Does a stack of three dielectric layers reflect at every angle up to 60°?

An infinite stack of period 1 has thicknesses d = 0.2, 0.7 and 0.1 and permittivities ε = 12.5, 10 and 20. Let ν be the period over the vacuum wavelength, and λ = (2πν)². Light that has angle θ in vacuum obeys −(p u′)′ = λ w u, with p = 1 and w = ε − sin²θ for TE waves, or p = 1/ε and w = 1 − sin²θ/ε for TM waves. The first gap runs from ν₁ to ν₂. Is any frequency in it for both polarizations and all θ ≤ 60°?

Bounds are rounded outwards (lower ones down, upper ones up). Percentages come from the printed numbers.

As θ grows w falls, so by min–max every edge rises, and only ν₂ at 0° and ν₁ at 60° matter. At 0° the two polarizations have the same bands, so start there with TE. The edges are the two lowest antiperiodic eigenvalues λⱼ = 1/xⱼ, and by Hadamard's theorem the period's transfer matrix has (2 + tr T)/4 = Π(1 − λxⱼ). A layer with r = d/p, m = wd and φ² = λrm multiplies (u, pu′) by [[cos φ, r sin φ/φ], [−λm sin φ/φ, cos φ]]. The running product T is a power series with exact rational coefficients, shown here cut short and rounded:

through layer | r | m | T₁₁ | T₁₂ | T₂₁ | T₂₂
1 | 0.2 | 2.5 | 1 − 0.25λ + 0.010417λ² | 0.2 − 0.016667λ | −2.5λ + 0.20833λ² | 1 − 0.25λ + 0.010417λ²
2 | 0.7 | 7 | 1 − 4.45λ + 3.1983λ² | 0.9 − 1.2533λ | −9.5λ + 13.8λ² | 1 − 4.1λ + 2.8833λ²
3 | 0.1 | 2 | 1 − 5.5λ + 5.0567λ² | 1 − 1.7567λ | −11.5λ + 23.717λ² | 1 − 6λ + 5.8617λ²

The full, unrounded product has
(2 + tr T)/4 ≈ 1 − 2.875 λ + 2.729583 λ² − 1.034411 λ³ + 0.2097928 λ⁴ − 0.02645981 λ⁵ + …

The xⱼ are the Green's operator's eigenvalues, all positive, and Newton's identities give its traces sₙ = Σ xⱼⁿ:
s₁ = Σr Σm/4 = 1×11.5/4 = 2.875
s₂ ≈ 2.875 s₁ − 2.729583 × 2 ≈ 2.806459
s₃ ≈ 2.875 s₂ − 2.729583 s₁ + 1.034411 × 3 ≈ 3.324252
s₄ ≈ 2.875 s₃ − 2.729583 s₂ + 1.034411 s₁ − 0.2097928 × 4 ≈ 4.031522
s₅ ≈ 2.875 s₄ − 2.729583 s₃ + 1.034411 s₂ − 0.2097928 s₁ + 0.02645981 × 5 ≈ 4.948981

Since x₁ ≤ s₁, ν₁ ≥ 0.0938 (Lyapunov, Krein). The ratio sₙ/sₙ₋₁ bounds x₁ from below, being a weighted mean of the xⱼ. Likewise the roots of (s₃ − xs₂)(s₅ − xs₄) = (s₄ − xs₃)² are Ritz values, and bound x₁ and x₂ from below. From these s₂ to s₅, x² − 1.84835x + 0.752856 ≈ 0, so x₁ ≥ 1.2423 and x₂ ≥ 0.605. Each leaves less of s₅ for the other: x₁⁵ + x₂⁵ ≤ s₅, with x₂ ≤ x₁, gives x₁ ≤ 1.3724 and x₂ ≤ 1.15. The exact traces confirm all four. Without rounding, in terms of ν = 1/(2π√x), and ending at other traces, against a true gap of about 0.01728 (uncertified, from the roots of 2 + tr T):

last trace | ν₁ | ν₂ | share of the gap proved
1 | ≥ 0.0938 | ≥ 0.132 | none
2 | [0.122, 0.162] | ≥ 0.146 | none
3 | [0.130, 0.147] | ≥ 0.146 | none
4 | [0.133, 0.145] | [0.147, 0.444] | 11.6%
5 | [0.1358, 0.1428] | [0.148, 0.205] | 30.1%
6 | [0.1384, 0.1404] | [0.1527, 0.1621] | 71.2%
7 | [0.13924, 0.13949] | [0.1559, 0.1573] | 95.0%
8 | [0.139343, 0.139368] | [0.15653, 0.15672] | 99.3%
9 | [0.1393529, 0.1393553] | [0.156622, 0.156644] | 99.9%

For TM at 60°:

through layer | r | m | T₁₁ | T₁₂ | T₂₁ | T₂₂
1 | 2.5 | 0.188 | 1 − 0.235λ + 0.0092042λ² | 2.5 − 0.19583λ | −0.188λ + 0.014727λ² | 1 − 0.235λ + 0.0092042λ²
2 | 7 | 0.6475 | 1 − 3.8173λ + 2.4950λ² | 9.5 − 12.794λ | −0.8355λ + 1.0821λ² | 1 − 4.12λ + 2.7474λ²
3 | 2 | 0.09625 | 1 − 5.5845λ + 5.0817λ² | 11.5 − 22.013λ | −0.93175λ + 1.5330λ² | 1 − 5.1306λ + 4.4063λ²

The full, unrounded product has
(2 + tr T)/4 ≈ 1 − 2.67878 λ + 2.37199 λ² − 0.838531 λ³ + 0.158660 λ⁴ − 0.0186700 λ⁵ + …

s₁ = Σr Σm/4 = 11.5×0.93175/4 = 2.67878125
s₂ ≈ 2.67878 s₁ − 2.37199 × 2 ≈ 2.43189
s₃ ≈ 2.67878 s₂ − 2.37199 s₁ + 0.838531 × 3 ≈ 2.67605
s₄ ≈ 2.67878 s₃ − 2.37199 s₂ + 0.838531 s₁ − 0.158660 × 4 ≈ 3.01173
s₅ ≈ 2.67878 s₄ − 2.37199 s₃ + 0.838531 s₂ − 0.158660 s₁ + 0.0186700 × 5 ≈ 3.42775

From these s₂ to s₅, x² − 1.6960x + 0.62787 ≈ 0, so x₁ ≥ 1.1500 and x₂ ≥ 0.545. Then x₁ ≤ 1.2758 and x₂ ≤ 1.08. The exact traces confirm all four. Without rounding, in terms of ν = 1/(2π√x), and ending at other traces, against a true gap of about 0.016948:

last trace | ν₁ | ν₂ | share of the gap proved
1 | ≥ 0.0972 | ≥ 0.137 | none
2 | [0.127, 0.168] | ≥ 0.151 | none
3 | [0.135, 0.152] | ≥ 0.151 | none
4 | [0.138, 0.150] | [0.152, 0.470] | 11.8%
5 | [0.1409, 0.1485] | [0.153, 0.216] | 26.6%
6 | [0.1436, 0.1460] | [0.157, 0.168] | 64.9%
7 | [0.14465, 0.14494] | [0.1609, 0.1625] | 94.2%
8 | [0.144771, 0.144801] | [0.16163, 0.16182] | 99.3%
9 | [0.1447836, 0.1447866] | [0.161720, 0.161745] | 99.9%

So ν₁ at 60° lies in [0.1447836, 0.1447866] for TM, and nine traces likewise put it in [0.14357, 0.14358] for TE, against [0.156622, 0.156644] for ν₂ at 0°. Hence 0.1447866 < ν < 0.156622 is in the gap throughout, which is 69% of the gap proved at 0°.